Temple's inequality by Wick ordering in two dimensions

(a) A particle in two dimensions has H = −∇² + V with V = x⁴ + x²y²/5 + y⁴/10 + x² + y² (ħ²/2m = 1). E₀ is its lowest energy. Enclose E₀ from the mean and variance of H in a Gaussian.
(b) As in (a), with V = x⁴ + x²y²/5 + y⁴/4 + x² + y².
(c) As in (a), with V = x⁴ + x²y²/5 + y⁴/2 + x² + y².

Bounds are rounded outwards (lower ones down, upper ones up), and energy variances are rounded up. Gaps and percentages come from the rounded numbers as printed.

(a) The ground state is unchanged by every reversal of coordinates that keeps V; let E₁ be the next such level. With V₀ = 25x²/9 + 16y²/9,
  V − V₀ = (x² + y²/10 − 8/9)² + (9/100)(y² − 10/3)² − 145/81
V₀'s first such excited state is the one that grows as y² times its Gaussian, at 5/3 + 4/3 + 8/3 + 8/3 = 25/3, so E₁ ≥ 25/3 − 145/81 > 13/2 = ρ. If E₁ ≥ ρ, then (H − E₀)(H − ρ) ≥ 0, so a state of mean energy η < ρ and variance σ² gives Temple's bounds η − σ²/(ρ − η) ≤ E₀ ≤ η.

If a Gaussian φ² gives x the variance α, the Wick powers :x²: = x² − α, :x³: = x³ − 3αx and :x⁴: = x⁴ − 6αx² + 3α² are orthogonal, with ⟨(:xⁿ:)²⟩ = n!αⁿ. Mixed powers are their products. In them, the constant term of Hφ/φ is η and the rest gives σ².

Take φ = e^(−x² − y²/2), with variances (1/4, 1/2). Then
  Hφ/φ = x⁴ + x²y²/5 + y⁴/10 − 3x² + 3
    = :x⁴: + (1/5):x²y²: + (1/10):y⁴: − (7/5):x²: + (7/20):y²: + 203/80
  σ² = (3/32) + (1/5)²(1/16) + (1/10)²(3/2) + (7/5)²(1/8) + (7/20)²(1/2) ≤ 0.418
with 59% of that from :x²:. So η = 203/80 and E₀ ≥ 203/80 − 0.418/(13/2 − 203/80) > 2.432.

Take φ = e^(−9x²/10 − 3y²/5), with variances (5/18, 5/12). Then
  Hφ/φ = x⁴ + x²y²/5 + y⁴/10 − 56x²/25 − 11y²/25 + 3
    = :x⁴: + (1/5):x²y²: + (1/10):y⁴: − (49/100):x²: − (121/900):y²: + 2161/864
  σ² = (625/4374) + (1/5)²(625/11664) + (1/10)²(625/864) + (49/100)²(25/162) + (121/900)²(25/72) ≤ 0.196
with 73% of that from :x⁴:. So η = 2161/864 and E₀ ≥ 2161/864 − 0.196/(13/2 − 2161/864) > 2.452.

So 2.452 ≤ E₀ ≤ 2.502, a gap of 2.0% of the zero-point energy. Numerically (uncertified) E₀ ≈ 2.4842. On the same scale the lower bounds 2.432 and 2.452 miss it by 2.1% and 1.3%, and the upper bounds 2.538 and 2.502 by 2.2% and 0.72%.

(b) With V₀ = 9x²/4 + 9y²/4,
  V − V₀ = (x² + y²/10 − 5/8)² + (6/25)(y² − 75/32)² − 875/512
V₀'s first such excited state is the one that grows as x² times its Gaussian, at 3/2 + 3/2 + 3 + 3 = 9, so E₁ ≥ 9 − 875/512 > 36/5 = ρ.

Take φ = e^(−x² − y²/2), with variances (1/4, 1/2). Then
  Hφ/φ = x⁴ + x²y²/5 + y⁴/4 − 3x² + 3
    = :x⁴: + (1/5):x²y²: + (1/4):y⁴: − (7/5):x²: + (4/5):y²: + 53/20
  σ² = (3/32) + (1/5)²(1/16) + (1/4)²(3/2) + (7/5)²(1/8) + (4/5)²(1/2) ≤ 0.755
with 42% of that from :y²:. So η = 53/20 and E₀ ≥ 53/20 − 0.755/(36/5 − 53/20) = 4521/1820 > 2.484.

Take φ = e^(−7x²/8 − 5y²/8), with variances (2/7, 2/5). Then
  Hφ/φ = x⁴ + x²y²/5 + y⁴/4 − 33x²/16 − 9y²/16 + 3
    = :x⁴: + (1/5):x²y²: + (1/4):y⁴: − (751/2800):x²: + (53/560):y²: + 1261/490
  σ² = (384/2401) + (1/5)²(64/1225) + (1/4)²(384/625) + (751/2800)²(8/49) + (53/560)²(8/25) ≤ 0.216
with 74% of that from :x⁴:. So η = 1261/490 and E₀ ≥ 1261/490 − 0.216/(36/5 − 1261/490) > 2.526.

So 2.526 ≤ E₀ ≤ 2.574, a gap of 1.9% of the zero-point energy. Numerically (uncertified) E₀ ≈ 2.5582. On the same scale the lower bounds 2.484 and 2.526 miss it by 2.9% and 1.3%, and the upper bounds 2.650 and 2.574 by 3.6% and 0.62%.

(c) With V₀ = 9x²/4 + 9y²/4,
  V − V₀ = (x² + y²/10 − 5/8)² + (49/100)(y² − 225/196)² − 1625/1568
V₀'s first such excited state is the one that grows as x² times its Gaussian, at 3/2 + 3/2 + 3 + 3 = 9, so E₁ ≥ 9 − 1625/1568 > 79/10 = ρ.

Take φ = e^(−x² − y²), with variances (1/4, 1/4). Then
  Hφ/φ = x⁴ + x²y²/5 + y⁴/2 − 3x² − 3y² + 4
    = :x⁴: + (1/5):x²y²: + (1/2):y⁴: − (29/20):x²: − (11/5):y²: + 447/160
  σ² = (3/32) + (1/5)²(1/64) + (1/2)²(3/32) + (29/20)²(1/8) + (11/5)²(1/8) ≤ 0.986
with 61% of that from :y²:. So η = 447/160 and E₀ ≥ 447/160 − 0.986/(79/10 − 447/160) > 2.600.

Take φ = e^(−5x²/6 − 3y²/4), with variances (3/10, 1/3). Then
  Hφ/φ = x⁴ + x²y²/5 + y⁴/2 − 16x²/9 − 5y²/4 + 19/6
    = :x⁴: + (1/5):x²y²: + (1/2):y⁴: + (4/45):x²: − (19/100):y²: + 401/150
  σ² = (243/1250) + (1/5)²(1/25) + (1/2)²(8/27) + (4/45)²(9/50) + (19/100)²(2/9) ≤ 0.28
with 69% of that from :x⁴:. So η = 401/150 and E₀ ≥ 401/150 − 0.28/(79/10 − 401/150) = 11003/4200 > 2.619.

So 2.619 ≤ E₀ ≤ 2.674, a gap of 2.1% of the zero-point energy. Numerically (uncertified) E₀ ≈ 2.6556. On the same scale the lower bounds 2.600 and 2.619 miss it by 2.1% and 1.4%, and the upper bounds 2.794 and 2.674 by 5.2% and 0.69%.